One qubit and two modes with anisotropic coupling

With Pauli matrices X, Y, Z and untruncated oscillators a and b, in units of a's quantum,
H = 0.25Z + a†a + 0.5b†b + [(0.5X + 0.25iY)a† + h.c.] + [(0.4X + 0.2iY)b† + h.c.].
Bound the ground energy E from below, by sums of squares and by constraints on the ground state's moments.

Bounds are rounded outwards (lower ones down, upper ones up). Gaps and percentages come from the printed numbers, unless stated otherwise.

H is real and commutes with Z(−1)^(a†a + b†b). A Ritz state with up to 10 quanta gives E ≤ −0.81134028, which is S ≈ 0.561 below the uncoupled level at −0.250. Dropping the squares A†A with A = 0.5X + 0.25iY + a and 0.5A†A with A = 0.8X + 0.4iY + b leaves −0.7125 + 0.82Z, so E ≥ −1.5325, a gap of 1.3 S.

Any other squares A†A may be dropped too, if what remains acts on the qubit alone. Letting A combine a, a†, b, b† and qubit operators of the same symmetry gives −0.9874, closing 76% of that gap. Further terms in A, the best pair first:
Zb and Zb†: −0.8593, 93% closed (in their place, the pair with Za would reach about −0.8838).
Za and Za†: −0.8263, 98% closed.

Rounded, such a certificate is H = R + Σ Qᵢⱼvᵢ†vⱼ, with Q positive semidefinite and given by its lower triangle:
v = (X, iY, a, a†, b, b†, Za, Za†, Zb, Zb†),
Q = [0.35; −0.19, 0.35; 0.172, 0.043, 0.471; 0.078, −0.082, 0, 0.029; 0.113, 0.015, −0.032, 0.002, 0.212; 0.087, −0.085, −0.002, 0.032, 0, 0.038; 0.043, 0.172, 0.028, 0, 0.032, 0.009, 0.471; −0.082, 0.078, 0, −0.028, −0.009, −0.032, 0, 0.029; 0.015, 0.113, 0.032, −0.009, 0.037, 0, −0.032, 0.002, 0.212; −0.085, 0.087, 0.009, −0.032, 0, −0.037, −0.002, 0.032, 0, 0.038].
Expanding reproduces H's terms with oscillators, for example:
Xa: 0.172 + 0.078 + 0.172 + 0.078 = 0.5
iYa: −0.043 − 0.082 − 0.043 − 0.082 = −0.25
Xb: 0.113 + 0.087 + 0.113 + 0.087 = 0.4
iYb: −0.015 − 0.085 − 0.015 − 0.085 = −0.2
a†a: 0.471 + 0.029 + 0.471 + 0.029 = 1
b†b: 0.212 + 0.038 + 0.212 + 0.038 = 0.5
ab: −0.002 + 0.002 − 0.002 + 0.002 = 0
b†a: −0.032 + 0.032 − 0.032 + 0.032 = 0
Za†a: 2·0.028 − 2·0.028 = 0
Zab: 0.009 − 0.009 − 0.009 + 0.009 = 0
What remains is R = −0.834, so E ≥ −0.834. This short version closes 97% of the first gap.

Allowing every A that is linear in the oscillators is the same as minimizing ⟨H⟩ over moments of degree 2 with all ⟨A†A⟩ ≥ 0, and gives −0.8263. An eigenstate also has ⟨[H, O]⟩ = 0, which that optimum violates. Of the most violated cases, these four gain most, with shares from unrounded bounds:
[H, Xb] = −0.4 + 0.2Z − 0.5Xb + 0.5iYb − 0.5(Zab − Za†b) − 0.4(Zb² − Zb†b) has the mean 0.083. Imposed alone, it closes 29% of what is left.
[H, Xa] = −0.5 + 0.25Z − Xa + 0.5iYa − 0.5(Za² − Za†a) − 0.4(Zab − Zb†a) has the mean 0.062. Imposed alone, it closes 12% of what is left.
[H, iYb] = 0.2 − 0.4Z + 0.5Xb − 0.5iYb − Zab − Za†b − 0.8(Zb² + Zb†b) has the mean 0.086. Imposed alone, it closes 7.6% of what is left.
[H, iYa] = 0.25 − 0.5Z + 0.5Xa − iYa − Za² − Za†a − 0.8(Zab + Zb†a) has the mean 0.059. Imposed alone, it closes 4.0% of what is left.
A ground state has ⟨O†[H, O]⟩ ≥ 0 as well, since O cannot lower its energy. The cases that limit the fourth moments are
O = a²: ⟨Xa†²a + 0.5iYa†²a + 2a†²a²⟩ ≤ 0.
O = ab: ⟨0.4Xa†b†a + 0.2iYa†b†a + 0.5Xa†b†b + 0.25iYa†b†b + 1.5a†b†ab⟩ ≤ 0.
O = b²: ⟨0.8Xb†²b + 0.4iYb†²b + b†²b²⟩ ≤ 0.

In the table O runs over the products whose commutator fits the degree, and ⟨Oᵢ†[H, Oⱼ]⟩ is a positive matrix.
constraints | moments | lower bound | gap/S | time
degree 2: squares | 17 | −0.8263 | 0.027 | 10 ms
and [H, O] | 17 | −0.8184 | 0.013 | 10 ms
and O†[H, O] | 17 | −0.8184 | 0.013 | 20 ms
degree 4: squares alone | 75 | −0.8263 | 0.027 | 40 ms
and O†[H, O] for O = a², ab, b² | 75 | −0.81181 | 8.4e-4 | 40 ms
and [H, O] | 75 | −0.81153 | 3.4e-4 | 40 ms
and O†[H, O] | 75 | −0.81134032* | 7.1e-8 | 0.1 s
*Proved, but the solver was too inaccurate to tell whether these constraints give more.
Squares of degree 4 alone gain nothing, as their quartic terms cannot cancel. The solver's residuals are bounded with the ground state's ‖aᵏψ‖ ≤ 0.75ᵏ and ‖bᵏψ‖ ≤ 1.2ᵏ, which follow from taking those powers for O. Maximizing ⟨H⟩ under the last row's constraints gives E ≤ −0.8113312 with no trial state.

With ⟨H⟩ held below the Ritz bound, the sixth row encloses these moments of the equal mixture of ground states:
moment | first row's optimum (uncertified) | proved
⟨Z⟩ | −0.459 | [−0.4839, −0.4831]
⟨Xa⟩ | −0.423 | [−0.3877, −0.3872]
⟨iYa⟩ | 0.200 | [0.2120, 0.2125]
⟨Xb⟩ | −0.548 | [−0.4735, −0.4725]
⟨iYb⟩ | 0.206 | [0.2154, 0.2161]
⟨a²⟩ | 0.162 | [0.1405, 0.1408]
⟨a†a⟩ | 0.180 | [0.1522, 0.1526]
⟨b†b⟩ | 0.305 | [0.2301, 0.2312]